Seven quantum particles joined as a network of 13 bonds: bounds from springs

Seven distinguishable particles of mass 1, except that numbers 1 and 3 have mass 2, move in the two-dimensional continuum at zero total momentum. They are bonded along 12, 13, 15, 16, 25, 26, 34, 35, 36, 45, 46, 57, 67, and H = Σpᵢ²/2mᵢ + Σ_bonds v(r), with ħ = 1. Bound the ground-state energy E for v = −1/√r and v = r^(3/2).

Bounds are rounded outwards (lower ones down, upper ones up), and the constants in their formulas in the safe direction. Percentages come from the printed numbers.

If the kinetic energy is at least Σap², with each p conjugate to its bond, then E is at least the sum of the lowest levels e(a) of ap² + v. The naive split divides each particle's 1/2m equally among its bonds. Any springs kr²/2 on the bonds give a split that wastes nothing: if their ground state has ⟨r²⟩ = D on a bond, then a = kD²/2 and p = Σₗ⟨rₗ·r⟩pₗ/⟨r²⟩ (optimized Hall–Post). In the tables D, a and e are rounded down in turn, and sums count each bond of a row. For k = 1 the normal modes' z = ω² solve (z − 2)(z − 3)(2z − 7)(z − 5)(2z² − 17z + 24) = 0, and are 1.79, 2, 3, 3.50, 5, 6.71, so Σω = ΣD ≈ 11.18.
bonds | naive a | D | a
12, 34 | 1/16 + 1/6 = 11/48 | 0.831505 | 0.345700
13 | 1/16 + 1/16 = 1/8 | 0.649578 | 0.210975
15, 16, 35, 36 | 1/16 + 1/10 = 13/80 | 0.747103 | 0.279081
25, 26, 45, 46 | 1/6 + 1/10 = 4/15 | 0.944381 | 0.445927
57, 67 | 1/10 + 1/4 = 7/20 | 1.051253 | 0.552566

For v = −1/√r, scaling gives e(a) ≥ −0.645655/a^(1/3). The best springs obey k ∝ 1/D^(5/4), solved by iteration (0.07 s) and rounded.
bond | naive e | e at k = 1 | tuned k | D | a | e
12 (×2) | −1.056 | −0.920 | 0.59 | 1.0952 | 0.3538 | −0.913
13 | −1.292 | −1.085 | 1 | 0.7174 | 0.2573 | −1.016
15 (×4) | −1.184 | −0.989 | 0.73 | 0.9239 | 0.3115 | −0.953
25 (×4) | −1.004 | −0.846 | 0.47 | 1.3099 | 0.4032 | −0.874
57 (×2) | −0.917 | −0.787 | 0.34 | 1.7041 | 0.4936 | −0.817
Summing over bonds gives E ≥ −13.990 (naive), −11.839 (k = 1) and −11.784 (tuned k). Parabolas α + 0.476 kr²/2 that touch v lie above it, so envelope theory gives Σα + Σω ≤ −14.366 + 8.330 × √0.476, and E ≤ −8.618. A Gaussian with variances sD has ⟨H⟩ ≤ 2.0824/s − 12.994/s^(1/4), so E ≤ −11.302 at s = 0.553. Write it as exp(−ρ²/4s). Any function of this hyperradius ρ sees at most −0.69414∇² − 23.536/√ρ in 12 dimensions, the operator that reproduces those terms, so E ≤ −11.394.
Thus −11.784 ≤ E ≤ −11.394. Relative to the best upper bound, the three splits fall short by 23%, 3.9% and 3.4%, and the envelope misses by 24%. Tuning the springs closes 12% of the gap left at k = 1.

For v = r^(3/2), scaling gives e(a) ≥ 1.88446 a^(3/7). The best springs obey k ∝ 1/D^(1/4), solved by iteration (0.06 s) and rounded.
bond | naive e | e at k = 1 | tuned k | D | a | e
12 (×2) | 1.002 | 1.19532 | 0.94 | 0.861210 | 0.348590 | 1.19959
13 | 0.772 | 0.96732 | 1 | 0.658613 | 0.216885 | 0.97884
15 (×4) | 0.864 | 1.09054 | 0.96 | 0.768688 | 0.283622 | 1.09811
25 (×4) | 1.069 | 1.33312 | 0.9 | 0.987777 | 0.439066 | 1.32429
57 (×2) | 1.201 | 1.46143 | 0.88 | 1.114352 | 0.546383 | 1.45440
Summing over bonds gives E ≥ 12.910 (naive), 15.97546 (k = 1) and 15.97642 (tuned k). Parabolas α + 1.79 kr²/2 that touch v lie above it, so envelope theory gives Σα + Σω ≤ 2.406 + 10.747 × √1.79, and E ≤ 16.785. A Gaussian with variances sD has ⟨H⟩ ≤ 2.68668/s + 18.4481 s^(3/4), so E ≤ 15.994 at s = 0.392. Functions of its hyperradius see at most −0.895560∇² + 2.90571 ρ^(3/2) in 12 dimensions, so E ≤ 15.989.
Thus 15.97642 ≤ E ≤ 15.989. Relative to the best upper bound, the three splits fall short by 19%, 0.085% and 0.079%, and the envelope misses by 5.0%. Tuning the springs closes 7% of the gap left at k = 1.